A Landau-level droplet of 16 bosons at L = 28 with V₀, V₂ and V₄ repulsion: bounds from smaller clusters

16 bosons in the plane are restricted to one Landau level, with orbitals of angular momentum 0, 1, 2, … and total angular momentum L = 28, which leaves 3,523 states. A pair of relative angular momentum m (even) has the energy V_m = 1 at m = 0, 0.5 at m = 2, 0.25 at m = 4 and 0 beyond. Bound the least interaction energy E.

Bounds are rounded outwards (lower ones down, upper ones up), the certificate's constant down, and the first term of each S(x) up. Gaps come from the printed numbers.

The energy is Σ V_m n_m, where n_m ≥ 0 is the mean number of pairs with that m, so conditions on the n_m bound it from below. The m of the 120 pairs sum to 16/2 times the part of L that isn't in the centre of mass, so Σ m n_m ≤ 16·28/2 = 224, a mean m ≤ 28/15. The optimum, on the convex hull of V_m, is n₀ = 8 and n₂ = 112, with V₀ = 1 and V₂ = 0.5, so E ≥ 8·1 + 112·0.5 → 64.00.

The guiding-centre structure factor at wave number √x is a mean square. Averaged over directions, that says S(x) = 8 exp(x/2) + Σ n_m L_m(x) ≥ 0, with Laguerre's L_m. With the first term rounded up, that optimum has S(1.5) ≈ 16.94 + 8·1.000 + 112·(−0.875) ≈ −73.1. Imposing it at 19 points up to x = 5 gives 71.23, at n₀ ≈ 36.93, n₂ ≈ 68.60 and n₆ ≈ 14.47 (rounded afterwards). The rounded certificate is V_m ≥ 0.8999 − 0.157 m + 0.099 L_m(1.5) for m = 0, 2, …, 28, so E ≥ 120·0.8999 − 0.157·224 − 0.099·16.94 ≥ 71.14. The unrounded certificate, which isn't printed, proves the stronger 71.23.

Clusters give another bound. Let e_k(M) be the least energy of k particles with angular momentum M. Any k of the 16 have the same energy per pair as the whole, and a mean internal M ≤ 28(k − 1)/15, so the lower convex hull of e_k over all M ≤ 28 bounds that energy. Only M near the mean are listed, but the hull also takes in the others, bounded by diagonalization or by the hull for k − 1.
k = 3, mean M ≤ 56/15: for M = 0 to 8, e₃ ≥ 3, 3, 2.25, 1.875, 1.7812, 1.5468, 1.125, 1.1249, 0.8437. The one internal state at M = 3 has (3 V₀ + 9 V₂)/4. The hull rests on M = 3 and 6, so E ≥ (120/3)·[(34/45)·1.875 + (11/45)·1.125] ≥ 67.66.
k = 4, mean M ≤ 28/5: for M = 1 to 10, e₄ ≥ 5.9999, 5, 4.5, 4, 3.9999, 3.3454, 3.0937, 2.683, 2.4776, 2.3307. The hull rests on M = 4 and 8, so E ≥ (120/6)·[(3/5)·4 + (2/5)·2.683] ≥ 69.46.
k = 5, mean M ≤ 112/15: for M = 3 to 12, e₅ ≥ 8.125, 7.5, 6.875, 6.5783, 6.1992, 5.6017, 5.2526, 4.8575, 4.608, 4.1431. The hull rests on M = 5 and 8, so E ≥ (120/10)·[(8/45)·6.875 + (37/45)·5.6017] ≥ 69.93.
k = 6, mean M ≤ 28/3: for M = 5 to 14, e₆ ≥ 11.25, 10.5, 10.3422, 9.5589, 9.022, 8.4837, 8.1176, 7.5616, 7.3401, 6.781. The hull rests on M = 6 and 10, so E ≥ (120/15)·[(1/6)·10.5 + (5/6)·8.4837] ≥ 70.55.
k = 7, mean M ≤ 56/5: for M = 7 to 16, e₇ ≥ 14.875, 14.5311, 13.8513, 13.1247, 12.5534, 11.9673, 11.594, 10.8831, 10.4035, 10.0242. The hull rests on M = 10 and 12, so E ≥ (120/21)·[(2/5)·13.1247 + (3/5)·11.9673] ≥ 71.03.
k = 8, mean M ≤ 196/15: for M = 9 to 18, e₈ ≥ 19.705, 18.8155, 18.0283, 17.3235, 16.7537, 16.0104, 15.4627, 14.8136, 14.2972, 13.6405. The hull rests on M = 12 and 14, so E ≥ (120/28)·[(7/15)·17.3235 + (8/15)·16.0104] ≥ 71.24.

From above, the best single configuration, in the orbitals 1¹³ 5³ (exponents are occupations), has n₀, n₂, …, n₁₄ ≈ 47.05, 51.60, 12.54, 7.66, 0.41, 0.74, 0, 0 and, from all its unrounded n_m, E ≤ 75.99. Diagonalization gives 40.49, 55.49, 15.73, 8.10, 0.19, 0.001, 0.0001, 2×10⁻⁷ and E ≤ 72.17.
bound | largest matrix | E ≥ | gap/72.17 | time
pairs | 1 | 64.00 | 11% | –
pairs and S(x) | 1 | 71.23 | 1.3% | 9 ms
k = 3 | 10 | 67.66 | 6.2% | 10 ms
k = 4 | 23 | 69.46 | 3.8% | 9 ms
k = 5 | 47 | 69.93 | 3.1% | 8 ms
k = 6 | 110 | 70.55 | 2.2% | 10 ms
k = 7 | 522 | 71.03 | 1.6% | 0.2 s
k = 8 | 1297 | 71.24 | 1.3% | 1 s

For L = 25 to 30, the best of these methods, rerun at each L, put E in [75.19, 76.20], [73.86, 74.79], [72.55, 73.58], [71.24, 72.17], [69.97, 71.09], [68.71, 69.69]. So it falls strictly on reaching L = 26, 27, 28, 29 and 30, where the lowest state can't be a centre-of-mass excitation.